A sum of squares for a compass model on an infinite three-leg ladder

Each site has a spin ½ with Pauli matrices X, Y, Z, and a string is a product of these. H is the sum of h over all shifts of the site numbers by multiples of 3. Enclose the ground-state energy per cell, e₀, for
  h = 2Z₁Z₂ + 2X₁X₄ + 2X₂X₃ + Y₂Y₅ + 2Z₃Z₆

Bounds are rounded outwards (lower ones down, upper ones up). Unless stated otherwise, percentages come from the rounded numbers as printed.

Giving each term its own lowest eigenvalue, e₀ ≥ −9. The aim is to write the energy as a constant plus squares A†A, whose means cannot be negative. H is unchanged by shifts. Average the ground state over them, and write ≃ between operators that then have equal means. In A†A, two strings with real coefficients leave a cross term only if they commute, and a relative factor i reverses that. Take
  A₁ = 6 + 5Z₃Z₆ + 3X₅X₆ − iY₄Z₅X₇
    A₁†A₁ = 71 + 60Z₃Z₆ + 36X₅X₆ − 6Y₄Y₅X₆X₇ ≃ 71 + 60Z₃Z₆ + 36X₂X₃ − 6Y₁Y₂X₃X₄
  A₂ = 10 + 6Z₄Z₅ + 8X₄X₇ − iY₂Z₄X₅ + iZ₄Y₅X₆
    A₂†A₂ = 202 + 120Z₄Z₅ + 160X₄X₇ + 12Y₂Y₅ + 12X₅X₆ − 16Y₂Y₄X₅X₇ + 16Y₄Y₅X₆X₇ ≃ 202 + 120Z₁Z₂ + 160X₁X₄ + 12Y₂Y₅ + 12X₂X₃ − 16Y₂Y₄X₅X₇ + 16Y₁Y₂X₃X₄
  A₃ = 12 + 5Z₁Z₂ + 6X₂X₃ + 8Y₂Y₅ − 3iY₄Z₅X₇
    A₃†A₃ = 278 + 120Z₁Z₂ + 144X₂X₃ + 192Y₂Y₅ + 48Y₂Y₄X₅X₇
Let W = 8A₁†A₁ + 3A₂†A₂ + A₃†A₃, and compare it with the energy term by term:
operator | coefficient in W | in 240h
Z₁Z₂ | 3·120 + 120 = 480 | 480
X₁X₄ | 3·160 = 480 | 480
X₂X₃ | 8·36 + 3·12 + 144 = 468 | 480
Y₂Y₅ | 3·12 + 192 = 228 | 240
Z₃Z₆ | 8·60 = 480 | 480
Y₁Y₂X₃X₄ | 8·(−6) + 3·16 = 0 | 0
Y₂Y₄X₅X₇ | 3·(−16) + 48 = 0 | 0
1 | 8·71 + 3·202 + 278 = 1452 | 0
So 240h ≃ W − 1452 + 12X₂X₃ + 12Y₂Y₅. As ⟨W⟩ ≥ 0 and no string's mean exceeds 1 in size, e₀ ≥ (−1452 − 12 − 12)/240 = −6.15.

For an upper bound, take these blocks side by side (unnormalized, with Z = 1 on ↑), repeated every six sites:
  |↑↑⟩ − |↑↓⟩ + |↓↑⟩ − |↓↓⟩ on sites 1 and 4, with ⟨X₁⟩ = 1, ⟨Z₁⟩ = ⟨Z₄⟩ = 0, ⟨X₄⟩ = ⟨X₁X₄⟩ = −1
  |↑↑⟩ + 6i|↑↓⟩ − i|↓↑⟩ − 6|↓↓⟩ on sites 2 and 3, with ⟨Y₂⟩ = 35/37, ⟨Z₂⟩ = 0, ⟨Z₃⟩ = −35/37, ⟨X₂X₃⟩ = −12/37
  6i|↑↑⟩ − |↑↓⟩ + 6|↓↑⟩ − i|↓↓⟩ on sites 5 and 6, with ⟨Y₅⟩ = −35/37, ⟨Z₅⟩ = 0, ⟨Z₆⟩ = 35/37, ⟨X₅X₆⟩ = −12/37
A term's mean is the product of its parts' means in the blocks. The terms of h and of its shift by 3 give e₀ ≤ [2·(−1) + 2·(−12/37) + (35/37)·(−35/37) + 2·(−35/37)·(35/37) + 2·(−1) + 2·(−12/37) + (−35/37)·(35/37) + 2·(35/37)·(−35/37)]/2 = −7301/1369 ≤ −5.3330.

Hence −6.15 ≤ e₀ ≤ −5.3330, a gap of 15% of the trial energy's depth below the spectrum's mean (at 0). A ring of 12 sites gives −5.730 (uncertified). Of the unrounded lower bound's slack in that ring, in shares rounded to add up, the squares in turn hold 39%, 27%, 24%, and the leftover terms 10%.